A particle in a polyiamond of 25 triangles

·· ·· ·· ·· ·· ▲A ·· ·· ·· ··
▲B ▼C ▲D ▼E ▲F ▼G ▲H ·· ·· ··
▼I ▲J ▼K ▲L ▼M ▲N ▼O ▲P ▼Q ▲R
·· ▼S ▲T ▼U ▲V ▼W ▲X ▼Y ·· ··

These equilateral triangles of side 1 are joined along their common edges. Bound the lowest eigenvalue λ₁ of the continuum −∇² with hard walls. Which corners limit the accuracy?

Bounds are rounded outwards (lower ones down, upper ones up), and the tabulated levels μ are rounded down. Gaps come from the printed bounds.

The area is 25√3/4, so Faber–Krahn gives λ₁ ≥ 1.678. Along the three lattice directions, chord lengths ℓ are at most (5, 4, 3) in L and M; (4, 4, 3) in F, G, T and U; (5, 3, 3) in J, K, N and O. Each chord costs at least π²/ℓ², |∇ψ|² is 2/3 of the three squared derivatives' sum, and no triangle, listed or not, has a smaller Σ1/ℓ² than the first, so λ₁ ≥ (2π²/3)(1/25 + 1/16 + 1/9) ≥ 1.405.

Crouzeix–Raviart functions are linear on each triangle and match only at edge midpoints. Their lowest level μ obeys μu = 16u − 4s, where s sums u over the other edges of an edge's two triangles. By Collatz–Wielandt, the largest s/u for any positive u on the 30 inner edges bounds μ from below:

edge | u | s | s/u ≤
AG | 27 | 58 + 37 = 95 | 3.519
BC | 14 | 13 + 35 = 48 | 3.429
BI | 13 | 14 + 30 = 44 | 3.385
CD | 35 | 14 + 44 + 64 = 122 | 3.486
DE | 44 | 35 + 64 + 54 = 153 | 3.478
DK | 64 | 35 + 44 + 60 + 85 = 224 | 3.500
EF | 54 | 44 + 58 + 86 = 188 | 3.482
FG | 58 | 27 + 54 + 86 + 37 = 204 | 3.518
FM | 86 | 54 + 58 + 97 + 93 = 302 | 3.512
GH | 37 | 27 + 58 + 45 = 130 | 3.514
HO | 45 | 37 + 73 + 48 = 158 | 3.512
IJ | 30 | 13 + 60 + 32 = 105 | 3.500
JK | 60 | 64 + 30 + 32 + 85 = 211 | 3.517
JS | 32 | 30 + 60 + 22 = 112 | 3.500
KL | 85 | 64 + 60 + 97 + 77 = 298 | 3.506
LM | 97 | 86 + 85 + 77 + 93 = 341 | 3.516
LU | 77 | 85 + 97 + 42 + 47 = 271 | 3.520
MN | 93 | 86 + 97 + 73 + 71 = 327 | 3.517
NO | 73 | 45 + 93 + 71 + 48 = 257 | 3.521
NW | 71 | 93 + 73 + 45 + 39 = 250 | 3.522
OP | 48 | 45 + 73 + 23 + 26 = 167 | 3.480
PQ | 23 | 48 + 26 + 7 = 81 | 3.522
PY | 26 | 48 + 23 + 19 = 90 | 3.462
QR | 7 | 23 | 3.286
ST | 22 | 32 + 42 = 74 | 3.364
TU | 42 | 77 + 22 + 47 = 146 | 3.477
UV | 47 | 77 + 42 + 45 = 164 | 3.490
VW | 45 | 71 + 47 + 39 = 157 | 3.489
WX | 39 | 71 + 45 + 19 = 135 | 3.462
XY | 19 | 26 + 39 = 65 | 3.422

So μ ≥ 16 − 4×81/23 = 44/23, from PQ. Liu's bound 1/λ₁ ≤ 1/μ + (0.1893h)² allows for what such functions miss on triangles of side h. With h = 1 it gives λ₁ ≥ 1.790. From above, take a continuous piecewise linear ψ with these values on the lattice with h = 1/2, where dots lie on the wall:

                         ·
                       ·   ·
     ·   ·   ·   ·   ·   3   ·
   ·   4   7   9  10  10   7   ·
 ·   4   9  14  17  17  14   8   ·   ·   ·
   ·   6  13  18  20  19  14   8   2   0   ·
     ·   7  13  17  17  15  10   5   ·   ·   ·
       ·   6   9  10   9   7   4   ·
         ·   ·   ·   ·   ·   ·   ·

With Σψ² = 4598 and Σψψ′ = 12003 over neighbouring pairs, λ₁ ≤ 32(13794 − 12003)/(13794 + 12003) ≤ 2.222. On finer meshes, the same two methods give:

h | edges | μ | lower | upper | gap/upper | time
1/2 | 135 | 2.073 | 2.035 | 2.213 | 8.0% | 9 ms
1/4 | 570 | 2.104 | 2.094 | 2.145 | 2.4% | 20 ms
1/8 | 2340 | 2.114 | 2.111 | 2.127 | 0.75% | 40 ms
1/16 | 9480 | 2.11724 | 2.1166 | 2.1210 | 0.21% | 0.5 s (also bounding λ₂ to λ₅)

The finest mesh also proves λ₂ ≥ ρ = 4.1. For a normalized trial state u of energy Λ < ρ and a field σ with div σ = −Λu, let η² = ∫|σ − ∇u|². Lehmann–Goerisch gives 1/λ₁ ≤ 1/Λ + ρη²/(Λ²(ρ − Λ)).

degree | triangles | η² | lower | upper Λ | gap/upper | time
2 | 100 | 0.0055 | 2.111 | 2.1231 | 0.57% | 10 ms
4 | 100 | 0.00085 | 2.1175 | 2.1193 | 0.085% | 20 ms
2 | 168, graded | 0.0013 | 2.1173 | 2.1200 | 0.13% | 10 ms
4 | 236, graded | 4.8×10⁻⁶ | 2.1187271 | 2.1187371 | 0.00047% | 30 ms

At a corner of angle θ, ψ grows as r to the power 180°/θ. With degree 4 and no grading, the small triangles that touch singular corners hold these shares of η²:

corner shared by | angle | exponent | share
AEFG | 240° | 3/4 | 57.2%
HOPQ | 240° | 3/4 | 35.4%
PQRY | 240° | 3/4 | 6.3%
ST | 120° | 3/2 | 0.4%
XY | 120° | 3/2 | 0.2%
BC | 120° | 3/2 | 0.2%
BI | 120° | 3/2 | 0.2%
QR | 120° | 3/2 | <0.1%

The rest of the mesh holds 0.1%.